Power iteration with two-sided bounds for atoms coupled to cavities on a triangle with a tail

The bonds ⟨ij⟩ are 1–2, 1–3, 2–3, 3–4. N bosonic excitations hop by −Σ t(bᵢ†bⱼ + bⱼ†bᵢ). On site 4 a two-level atom holds at most one, at energy δ, and elsewhere a cavity holds any number, at energy 0. Enclose the lowest eigenvalue E₀ for
  (a) N = 2; t = 1 on 3–4 and 2 elsewhere; δ = 1
  (b) N = 2; t = 1; δ = −2
  (c) N = 2; t = 3; δ = −4
  (d) N = 2; t = 1; δ = 4

Bounds are rounded outwards (lower ones down, upper ones up). Percentages come from the rounded numbers as printed.

(a) Use the symmetric wavefunction ψ of the N positions, labelled by the sites' occupations. A hop from a site with n bosons then carries a factor n. No off-diagonal element is positive, so by Perron–Frobenius some ground state is nonnegative and has every symmetry. Up to the site permutation (1 2), the amplitudes (with their weights) are ψ₁ on 2000 (2), ψ₂ on 1100 (2), ψ₃ on 1010 (4), ψ₄ on 1001 (4), ψ₅ on 0020 (1), ψ₆ on 0011 (2). The weight w counts the configurations that share an amplitude, times N!/Π nᵢ!. H is symmetric for the squared norm Σ wψ², and ⟨H⟩ = Σ wψ(Hψ)/Σ wψ². On the amplitudes, H acts as
  (Hψ)₁ = −4ψ₂ − 4ψ₃
  (Hψ)₂ = −4ψ₁ − 4ψ₃
  (Hψ)₃ = −2ψ₁ − 2ψ₂ − 2ψ₃ − ψ₄ − 2ψ₅
  (Hψ)₄ = −ψ₃ − ψ₄ − 2ψ₆
  (Hψ)₅ = −8ψ₃ − 2ψ₆
  (Hψ)₆ = −4ψ₄ − ψ₅ + ψ₆

For any positive ψ, E₀ lies between the least and the greatest ratio Hψ/ψ (Collatz–Wielandt), taken entry by entry. A well-chosen constant minus H amplifies the ground state. Apply −1 − H repeatedly, removing common factors. Each row gives valid bounds, rounded outwards, with the first entry that sets each, and the best are kept:
ψ | Hψ | least ratio | greatest ratio
(1, 1, 1, 1, 1, 1) | (−8, −8, −9, −4, −10, −4) | −10.0000 (ψ₅) | −4.0000 (ψ₄)
(7, 7, 8, 3, 9, 3) | (−60, −60, −65, −17, −70, −18) | −8.5715 (ψ₁) | −5.6666 (ψ₄)
(53, 53, 57, 14, 61, 15) | (−440, −440, −462, −101, −486, −102) | −8.3019 (ψ₁) | −6.8000 (ψ₆)
(387, 387, 405, 87, 425, 87) | (−3168, −3168, −3295, −666, −3414, −686) | −8.1861 (ψ₁) | −7.6551 (ψ₄)
The last ψ has ⟨H⟩ = −12044046/1481215 ≤ −8.1311.

Hence −8.1861 ≤ E₀ ≤ −8.1311, a gap of 0.68% of the trial energy's depth below the best unsymmetrized configuration (at 0). Numerically (uncertified) E₀ ≈ −8.1327, so the lower bound has 97% of the slack.

(b) Now
  (Hψ)₁ = −2ψ₂ − 2ψ₃
  (Hψ)₂ = −2ψ₁ − 2ψ₃
  (Hψ)₃ = −ψ₁ − ψ₂ − ψ₃ − ψ₄ − ψ₅
  (Hψ)₄ = −ψ₃ − 3ψ₄ − ψ₆
  (Hψ)₅ = −4ψ₃ − 2ψ₆
  (Hψ)₆ = −2ψ₄ − ψ₅ − 2ψ₆

Apply −1 − H repeatedly:
ψ | Hψ | least ratio | greatest ratio
(1, 1, 1, 1, 1, 1) | (−4, −4, −5, −5, −6, −5) | −6.0000 (ψ₅) | −4.0000 (ψ₁)
(3, 3, 4, 4, 5, 4) | (−14, −14, −19, −20, −24, −21) | −5.2500 (ψ₆) | −4.6666 (ψ₁)
(11, 11, 15, 16, 19, 17) | (−52, −52, −72, −80, −94, −85) | −5.0000 (ψ₄) | −4.7272 (ψ₁)
(41, 41, 57, 64, 75, 68) | (−196, −196, −278, −317, −364, −339) | −4.9853 (ψ₆) | −4.7804 (ψ₁)
(155, 155, 221, 253, 289, 271) | (−752, −752, −1073, −1251, −1426, −1337) | −4.9447 (ψ₄) | −4.8516 (ψ₁)
The last ψ has ⟨H⟩ = −3817552/777903 ≤ −4.9074.

Hence −4.9447 ≤ E₀ ≤ −4.9074, a gap of 1.3% of the trial energy's depth below the best unsymmetrized configuration (at −2). Numerically E₀ ≈ −4.9084, so the lower bound has 97% of the slack.

(c) Now
  (Hψ)₁ = −6ψ₂ − 6ψ₃
  (Hψ)₂ = −6ψ₁ − 6ψ₃
  (Hψ)₃ = −3ψ₁ − 3ψ₂ − 3ψ₃ − 3ψ₄ − 3ψ₅
  (Hψ)₄ = −3ψ₃ − 7ψ₄ − 3ψ₆
  (Hψ)₅ = −12ψ₃ − 6ψ₆
  (Hψ)₆ = −6ψ₄ − 3ψ₅ − 4ψ₆

Apply −1 − H repeatedly:
ψ | Hψ | least ratio | greatest ratio
(1, 1, 1, 1, 1, 1) | (−12, −12, −15, −13, −18, −13) | −18.0000 (ψ₅) | −12.0000 (ψ₁)
(11, 11, 14, 12, 17, 12) | (−150, −150, −195, −162, −240, −171) | −14.2500 (ψ₆) | −13.5000 (ψ₄)
(139, 139, 181, 150, 223, 159) | (−1920, −1920, −2496, −2070, −3126, −2205) | −14.0180 (ψ₅) | −13.7900 (ψ₃)
The last ψ has ⟨H⟩ = −5514912/398619 ≤ −13.8350.

Hence −14.0180 ≤ E₀ ≤ −13.8350, a gap of 1.9% of the trial energy's depth below the best unsymmetrized configuration (at −4). Numerically E₀ ≈ −13.8355, so the lower bound has over 99% of the slack.

(d) Now
  (Hψ)₁ = −2ψ₂ − 2ψ₃
  (Hψ)₂ = −2ψ₁ − 2ψ₃
  (Hψ)₃ = −ψ₁ − ψ₂ − ψ₃ − ψ₄ − ψ₅
  (Hψ)₄ = −ψ₃ + 3ψ₄ − ψ₆
  (Hψ)₅ = −4ψ₃ − 2ψ₆
  (Hψ)₆ = −2ψ₄ − ψ₅ + 4ψ₆

Apply 3 − H repeatedly:
ψ | Hψ | least ratio | greatest ratio
(1, 1, 1, 1, 1, 1) | (−4, −4, −5, 1, −6, 1) | −6.0000 (ψ₅) | 1.0000 (ψ₄)
(7, 7, 8, 2, 9, 2) | (−30, −30, −33, −4, −36, −5) | −4.2858 (ψ₁) | −2.0000 (ψ₄)
(51, 51, 57, 10, 63, 11) | (−216, −216, −232, −38, −250, −39) | −4.2353 (ψ₁) | −3.5454 (ψ₆)
(369, 369, 403, 68, 439, 72) | (−1544, −1544, −1648, −271, −1756, −287) | −4.1843 (ψ₁) | −3.9852 (ψ₄)
The last ψ has ⟨H⟩ = −5821444/1415865 ≤ −4.1115.

Hence −4.1843 ≤ E₀ ≤ −4.1115, a gap of 1.8% of the trial energy's depth below the best unsymmetrized configuration (at 0). Numerically E₀ ≈ −4.1131, so the lower bound has 98% of the slack.